Staging in an intercalation compound, with V₃, V₄, V₅, V₆, V₇ and μ

Each gallery of an infinite layered host is empty or full, n = 0 or 1, and full galleries must be at least 3 apart. The energy is the sum over i of w = V₃nᵢ₋₃nᵢ + V₄nᵢ₋₄nᵢ + V₅nᵢ₋₅nᵢ + V₆nᵢ₋₆nᵢ + V₇nᵢ₋₇nᵢ − μnᵢ. Bound the least energy per gallery, E₀, over all sequences, for (V₃, V₄, V₅, V₆, V₇, μ) = (5, 4, −4, −7, −3, 2), (5, 5, −1, 3, −1, 18) and (2, 1, 2, 1, 1, 2).

A sequence is a walk v → v′ on 19 states, the last seven symbols, and w(x) is the cost of appending x, with × if that is forbidden. For any function u, u(v′) − u(v) telescopes, so E₀ ≥ min [w + u(v′) − u(v)] over all steps. Any cycle's mean cost is an upper bound, and the best u reaches the minimum mean cycle.

For (5, 4, −4, −7, −3, 2), no step is cheaper than appending 1 to 0100000, so E₀ ≥ −7 − 2 = −9. Howard's policy iteration chooses one step p from each state, at first the cheapest. It keeps the best cycle, reroutes the states that miss it, and solves u(v) = w − (cycle mean) + u(v′) along p. The next round takes the steps of least w + u(v′). The table gives each round's p, after rerouting, and its u.

v | w(0) | w(1) | p₁ | u₁ | p₂ | u₂ | p₃ | u₃ | p₄ | u₄
0000000 | 0 | −2 | 1 | 23/3 | 1 | 23/3 | 1 | 1 | 1 | 1
0000001 | 0 | × | 0 | 25/3 | 0 | 25/3 | 0 | 3/2 | 0 | 3/2
0000010 | 0 | × | 0 | 7 | 0 | 7 | 0 | 0 | 0 | 0
0000100 | 0 | 3 | 1 | 17/3 | 1 | 17/3 | 0 | −3/2 | 0 | −3/2
0001000 | 0 | 2 | 0 | 5 | 0 | 10/3 | 0 | −3 | 0 | −3
0001001 | 0 | × | 0 | 4/3 | 0 | 4/3 | 0 | 3/2 | 0 | 3/2
0010000 | 0 | −6 | 1 | 11/3 | 0 | 2 | 0 | −9/2 | 0 | −9/2
0010001 | 0 | × | 0 | 16/3 | 0 | 16/3 | 0 | 6 | 0 | 3/2
0010010 | 0 | × | 0 | 0 | 0 | 0 | 0 | 0 | 0 | 0
0100000 | 0 | −9 | 1 | 2/3 | 1 | 2/3 | 1 | −6 | 1 | −6
0100001 | 0 | × | 0 | 25/3 | 0 | 25/3 | 0 | 3/2 | 0 | 3/2
0100010 | 0 | × | 0 | 4 | 0 | 4 | 0 | 9/2 | 0 | 0
0100100 | 0 | −4 | 1 | −4/3 | 1 | −4/3 | 0 | −3/2 | 0 | −3/2
1000000 | 0 | −5 | 1 | 14/3 | 1 | 14/3 | 1 | −2 | 1 | −2
1000001 | 0 | × | 0 | 25/3 | 0 | 25/3 | 0 | 3/2 | 0 | 3/2
1000010 | 0 | × | 0 | 7 | 0 | 7 | 0 | 0 | 0 | 0
1000100 | 0 | 0 | 1 | 8/3 | 1 | 8/3 | 1 | 3 | 0 | −3/2
1001000 | 0 | −1 | 1 | 17/3 | 0 | 10/3 | 0 | −3 | 0 | −3
1001001 | 0 | × | 0 | 4/3 | 0 | 4/3 | 0 | 3/2 | 0 | 3/2

Gaps are relative to the full range of the energy per gallery, from the minimum to the maximum mean cycle, 2.
Round 1: repeating (010) gives E₀ ≤ −4/3. The worst step, 0010000 → 0100000, gives E₀ ≥ 2/3 − 11/3 = −3, a gap of 83%.
Round 2: repeating (010) gives E₀ ≤ −4/3. The worst step, 0000100 → 0001000, gives E₀ ≥ 10/3 − 17/3 = −7/3, a gap of 50%.
Round 3: repeating (000010) gives E₀ ≤ −3/2. The worst step, 1000100 → 0001000, gives E₀ ≥ −3 − 3 = −6, a gap of 225%.
Round 4: repeating (000010) gives E₀ ≤ −3/2. Take u = u₄. Then no excess Δ = w + u(v′) − u(v) + 3/2 is negative:

v | u | Δ(0) | Δ(1)
0000000 | 1 | 3/2 | 0
0000001 | 3/2 | 0 | ×
0000010 | 0 | 0 | ×
0000100 | −3/2 | 0 | 15/2
0001000 | −3 | 0 | 8
0001001 | 3/2 | 0 | ×
0010000 | −9/2 | 0 | 3/2
0010001 | 3/2 | 0 | ×
0010010 | 0 | 0 | ×
0100000 | −6 | 11/2 | 0
0100001 | 3/2 | 0 | ×
0100010 | 0 | 0 | ×
0100100 | −3/2 | 0 | 1/2
1000000 | −2 | 9/2 | 0
1000001 | 3/2 | 0 | ×
1000010 | 0 | 0 | ×
1000100 | −3/2 | 0 | 9/2
1001000 | −3 | 0 | 5
1001001 | 3/2 | 0 | ×

Δ vanishes along 1000001 → 0000010 → 0000100 → 0001000 → 0010000 → 0100000 → 1000001, which repeats (000001), which is stage 6, so E₀ = (V₆ − μ)/6 = −3/2. No other cycle ties. A cheapest fault, …(000001) 00001000001 (000001)…, pays 3/2 on 0010000 → 0100001. Now vary μ alone. As E₀ is concave, certificates at the crossings and limits (not shown) prove the whole table.

a ground state | E₀ | range
(0) | 0 | μ ≤ −7
(000001) | (−7 − μ)/6 | −7 ≤ μ ≤ 3
(001) | (−2 − μ)/3 | μ ≥ 3

For (5, 5, −1, 3, −1, 18), no step is cheaper than appending 1 to 0010000, so E₀ ≥ −1 − 18 = −19.

v | w(0) | w(1) | p₁ | u₁ | p₂ | u₂ | p₃ | u₃ | p₄ | u₄
0000000 | 0 | −18 | 1 | −43/3 | 1 | −33/5 | 1 | −15 | 1 | −15
0000001 | 0 | × | 0 | 1/3 | 0 | 38/5 | 0 | −1 | 0 | −1
0000010 | 0 | × | 0 | −3 | 0 | 19/5 | 0 | −5 | 0 | −5
0000100 | 0 | −13 | 1 | −19/3 | 0 | 0 | 1 | −9 | 1 | −9
0001000 | 0 | −13 | 1 | −31/3 | 0 | −19/5 | 1 | −11 | 0 | −12
0001001 | 0 | × | 0 | 10/3 | 0 | 38/5 | 0 | 0 | 0 | 0
0010000 | 0 | −19 | 1 | −46/3 | 1 | −38/5 | 1 | −16 | 1 | −16
0010001 | 0 | × | 0 | −2/3 | 0 | 5 | 0 | −2 | 0 | −2
0010010 | 0 | × | 0 | 0 | 0 | 19/5 | 0 | −4 | 0 | −4
0100000 | 0 | −15 | 1 | −34/3 | 0 | −19/5 | 0 | −12 | 0 | −12
0100001 | 0 | × | 0 | 1/3 | 0 | 38/5 | 0 | −1 | 0 | −1
0100010 | 0 | × | 0 | −4 | 0 | 6/5 | 0 | −6 | 0 | −6
0100100 | 0 | −10 | 1 | −10/3 | 0 | 0 | 0 | −8 | 0 | −8
1000000 | 0 | −19 | 1 | −46/3 | 1 | −38/5 | 1 | −16 | 1 | −16
1000001 | 0 | × | 0 | 1/3 | 0 | 38/5 | 0 | −1 | 0 | −1
1000010 | 0 | × | 0 | −3 | 0 | 19/5 | 0 | −5 | 0 | −5
1000100 | 0 | −14 | 1 | −22/3 | 1 | −13/5 | 1 | −10 | 1 | −10
1001000 | 0 | −14 | 1 | −34/3 | 0 | −19/5 | 1 | −12 | 1 | −12
1001001 | 0 | × | 0 | 10/3 | 0 | 38/5 | 0 | 0 | 0 | 0

Gaps are relative to the full range, 4.
Round 1: repeating (010) gives E₀ ≤ −10/3. The worst step, 0100100 → 1001000, gives E₀ ≥ −34/3 + 10/3 = −8, a gap of 117%.
Round 2: repeating (00100) gives E₀ ≤ −19/5. The worst step, 0000100 → 0001001, gives E₀ ≥ −13 + 38/5 = −27/5, a gap of 40%.
Round 3: repeating (0001001) gives E₀ ≤ −4. The worst step, 0001000 → 0010000, gives E₀ ≥ −16 + 11 = −5, a gap of 25%.
Round 4: repeating (0001001) gives E₀ ≤ −4. Take u = u₄. Then no excess Δ = w + u(v′) − u(v) + 4 is negative:

v | u | Δ(0) | Δ(1)
0000000 | −15 | 4 | 0
0000001 | −1 | 0 | ×
0000010 | −5 | 0 | ×
0000100 | −9 | 1 | 0
0001000 | −12 | 0 | 1
0001001 | 0 | 0 | ×
0010000 | −16 | 8 | 0
0010001 | −2 | 0 | ×
0010010 | −4 | 0 | ×
0100000 | −12 | 0 | 0
0100001 | −1 | 0 | ×
0100010 | −6 | 0 | ×
0100100 | −8 | 0 | 2
1000000 | −16 | 5 | 0
1000001 | −1 | 0 | ×
1000010 | −5 | 0 | ×
1000100 | −10 | 2 | 0
1001000 | −12 | 0 | 0
1001001 | 0 | 0 | ×

Δ vanishes along 0001001 → 0010010 → 0100100 → 1001000 → 0010001 → 0100010 → 1000100 → 0001001, which repeats (0001001), with spacings 4 and 3, so E₀ = (V₃ + V₄ + 2V₇ − 2μ)/7 = −4. Other cycles, such as (00001001), have no excess either. In all, 12 steps on 11 states lie on such cycles. The largest eigenvalue of their adjacency matrix is the root 1.0970 of x⁸ − x − 1, whose logarithm, 0.093, is the residual entropy per gallery. Now vary μ alone.

a ground state | E₀ | range
(0) | 0 | μ ≤ −1
(00001) | (−1 − μ)/5 | −1 ≤ μ ≤ 14
(00001001) | (2 − μ)/4 | 14 ≤ μ ≤ 18
(0001001) | (8 − 2μ)/7 | 18 ≤ μ ≤ 32
(001) | (8 − μ)/3 | μ ≥ 32

For (2, 1, 2, 1, 1, 2), no step is cheaper than appending 1 to 0000000, so E₀ ≥ −2.

v | w(0) | w(1) | p₁ | u₁ | p₂ | u₂ | p₃ | u₃
0000000 | 0 | −2 | 1 | −1 | 1 | −1 | 1 | −1
0000001 | 0 | × | 0 | 3/4 | 0 | 3/4 | 0 | 3/4
0000010 | 0 | × | 0 | 1/2 | 0 | 1/2 | 0 | 1/2
0000100 | 0 | 0 | 0 | 1/4 | 0 | 1/4 | 0 | 1/4
0001000 | 0 | −1 | 1 | 0 | 1 | 0 | 1 | 0
0001001 | 0 | × | 0 | 5/4 | 0 | 5/4 | 0 | 3/4
0010000 | 0 | 0 | 0 | 1/4 | 0 | 1/4 | 0 | −1/4
0010001 | 0 | × | 0 | 3/4 | 0 | 3/4 | 0 | 3/4
0010010 | 0 | × | 0 | 1 | 0 | 1 | 0 | 1/2
0100000 | 0 | −1 | 1 | 0 | 1 | 0 | 0 | −1/2
0100001 | 0 | × | 0 | 3/4 | 0 | 3/4 | 0 | 3/4
0100010 | 0 | × | 0 | 1/2 | 0 | 1/2 | 0 | 1/2
0100100 | 0 | 1 | 0 | 3/4 | 0 | 3/4 | 0 | 1/4
1000000 | 0 | −1 | 1 | 0 | 0 | −3/4 | 0 | −3/4
1000001 | 0 | × | 0 | 3/4 | 0 | 3/4 | 0 | 3/4
1000010 | 0 | × | 0 | 1/2 | 0 | 1/2 | 0 | 1/2
1000100 | 0 | 1 | 0 | 1/4 | 0 | 1/4 | 0 | 1/4
1001000 | 0 | 0 | 0 | 1/2 | 0 | 1/2 | 0 | 0
1001001 | 0 | × | 0 | 5/4 | 0 | 5/4 | 0 | 3/4

Gaps are relative to the full range, 7/12.
Round 1: repeating (1000) gives E₀ ≤ −1/4. The worst step, 1000000 → 0000000, gives E₀ ≥ −1, a gap of 129%.
Round 2: repeating (1000) gives E₀ ≤ −1/4. The worst step, 0100000 → 1000000, gives E₀ ≥ −3/4, a gap of 86%.
Round 3: repeating (1000) gives E₀ ≤ −1/4. Take u = u₃. Then no excess Δ = w + u(v′) − u(v) + 1/4 is negative:

v | u | Δ(0) | Δ(1)
0000000 | −1 | 1/4 | 0
0000001 | 3/4 | 0 | ×
0000010 | 1/2 | 0 | ×
0000100 | 1/4 | 0 | 3/4
0001000 | 0 | 0 | 0
0001001 | 3/4 | 0 | ×
0010000 | −1/4 | 0 | 5/4
0010001 | 3/4 | 0 | ×
0010010 | 1/2 | 0 | ×
0100000 | −1/2 | 0 | 1/2
0100001 | 3/4 | 0 | ×
0100010 | 1/2 | 0 | ×
0100100 | 1/4 | 0 | 7/4
1000000 | −3/4 | 0 | 3/4
1000001 | 3/4 | 0 | ×
1000010 | 1/2 | 0 | ×
1000100 | 1/4 | 0 | 7/4
1001000 | 0 | 0 | 1
1001001 | 3/4 | 0 | ×

Δ vanishes along 0010001 → 0100010 → 1000100 → 0001000 → 0010001, which repeats (0001), which is stage 4, so E₀ = (V₄ − μ)/4 = −1/4. Other cycles, such as (00000001), have no excess either. In all, 12 steps on 11 states lie on such cycles. The largest eigenvalue of their adjacency matrix is the root 1.1278 of x⁸ − x⁴ − 1, whose logarithm, 0.120, is the residual entropy per gallery. Now vary μ alone.

a ground state | E₀ | range
(0) | 0 | μ ≤ 0
(00000001) | −μ/8 | 0 ≤ μ ≤ 2
(0001) | (1 − μ)/4 | 2 ≤ μ ≤ 9
(001) | (3 − μ)/3 | μ ≥ 9